Gap of an XYZ ferromagnet at its factorizing field on the honeycomb lattice

Spins ½ sit on the honeycomb lattice (each site has 3 neighbours). H sums a term h over the bonds: P + Q, where P projects on 3|↑↑⟩ − 4|↓↓⟩ and Q on the singlet. Bound the least nonzero level Δ in the limit of large tori.

All bounds are rounded outwards (lower ones down, upper ones up). The percentage width comes from the printed bounds.

In Pauli matrices, h = 1/2 − (49/100)XX′ − (1/100)YY′ − (7/100)(Z + Z′). The two uniform products of |↑⟩ ± (√3/2)|↓⟩ have zero energy, and overlap by 1/7 per site. This H also governs the second moments of a random circuit of Haar gates on sites of dimension 7.

Upper bounds. Call one ground state's spin 0 and the orthogonal spin 1. Then h gives 01 the energy 49/50 and 11 the energy 1/25, with amplitude −1/50 for 01 ↔ 10 and −2√3/25 for 01 ↔ 11. Waves of a few flips become orthogonal to both ground states on large tori. One flip spread evenly over all sites costs 3 × 24/25 = 72/25. The normalized uniform waves of one flip and two on bonds have the matrix [[72/25,−6√2/25], [−6√2/25,99/25]], whose lowest level gives Δ ≤ 2.79. Bloch waves of all configurations within 1, 2 moves of one flip (5, 17 per cell, 0.04 s) give 2.79, 2.78, and 91.2% of the best one's weight is on single flips. Allowing up to 5 moves gains nothing in the first 3 digits.

Lower bounds come from H² ≥ γH. In H², products of disjoint bonds are ≥ 0, and adjacent ones obey {h,h′} ≥ −c(h + h′), with c set by the worse parity sector of three spins:
on ↑↑↑, ↓↓↑, ↓↑↓, ↑↓↓: h + h′ = [[36,−24,0,−24], [−24,57,−25,0], [0,−25,50,−25], [−24,0,−25,57]]/50, {h,h′} = [[648,−1032,1200,−1032], [−1032,1600,−1425,1201], [1200,−1425,1250,−1425], [−1032,1201,−1425,1600]]/2500, c = 7/50
Also h² = h. So each bond is left with γ = 1 − 4 × 0.14, and Δ ≥ 11/25.

Knabe's argument squares the star of bonds at each site, which counts each adjacent pair once and each h² twice. The star of 3 has gap (75 − √821)/50 ≥ 0.926. Then each bond is left with γ = 0.926 + 0.926 − 1, and Δ ≥ 0.852.
The hexagons of bonds have gap (50 − 7√3)/25 ≥ 1.515. Square each instead, correct the count of h², and pay c for the adjacent pairs left over. Then each bond is left with γ = 2 × 1.515 − 1, and Δ ≥ 2.03.

A semidefinite program instead splits H² − γH, sharing out its nearby products and each P and Q among clusters so that every cluster's operator is ≥ 0:
clusters added | shapes so far | unknown weights | Δ ≥ | seconds
three connected sites | 1 | 2 | 0.439 | 0.01
a site with its neighbours and all their mutual bonds | 2 | 5 | 0.853 | 0.02
loops of 6 sites | 3 | 10 | 2.03 | 0.04
all connected sets of 4 | 5 | 22 | 2.03 | 0.07
all connected sets of 5 | 9 | 66 | 2.06 | 0.2
Without the products of disjoint bonds, the last row would give 0.858.

So 2.06 ≤ Δ ≤ 2.78, a width of 26% of the upper bound.